A wire with three sharp bends

A hard-walled strip of width 1 has mitred corners. Its centre line comes from infinity, turns 120° left at A, runs 1.5, turns 60° right at B, runs 1, turns 60° right at C, and goes on for ever. Bound the eigenvalues λₙ of −∇² below the continuum's edge π².

Bounds are rounded outwards (lower ones down, upper ones up). Gaps and binding energies come from the printed numbers.

A 60° sector of radius 2 fits into the outer corner at A, out to the inner corner. The first zero of J₃ is below 6.381, so λ₁ ≤ (6.381/2)² ≤ 10.18, too high to show binding.

Let the two leads start 1/4 beyond the first and last inner corners. Cut each lead off. A hard wall at the cut raises the levels. A Robin wall with the coefficient κ = √(t − ε), where t is that lead's threshold, can only lower any level that lies below the energy ε. With ε at the edge, finite elements (Lehmann–Goerisch from below, Ritz from above) bracket the count:

lead kept, in widths | Robin levels ≥ | hard levels ≤ | count | time
0 | 7.437, 9.542, 12.94 | 8.447, 11.27 | 1 to 2 | 0.5 s
1/2 | 7.737, 9.639, 11.70 | 7.970, 10.45 | 1 to 2 | 0.6 s
3/2 | 7.834, 9.713, 10.50 | 7.855, 9.972 | 1 to 2 | 0.3 s

Putting ε at each level gives the lower bounds below, and trial tails that decay at the rate κ give the upper ones. Binding is the edge minus the upper bound.

n | κ | lower | upper | binding/edge | gap/binding
1 | 1.421 | 7.8419 | 7.8462 | 20.5% | 0.21%
2 | 0.3 | 9.77906 | 9.77949 | 0.91% | 0.48%

So exactly two levels lie below the edge, and the hard walls miss one. By the same method, a lone bend has its lowest level in [9.7195, 9.7199] at 60° and [7.9131, 7.9186] at 120°. So by the upper bounds λ₁ binds 1.04 times as strongly as the sharpest bend alone. The table gives the trial probabilities (uncertified).

n | AB | BC | both ends
1 | 48.5% | 4.2% | 47.3%
2 | 4.1% | 22.9% | 73.0%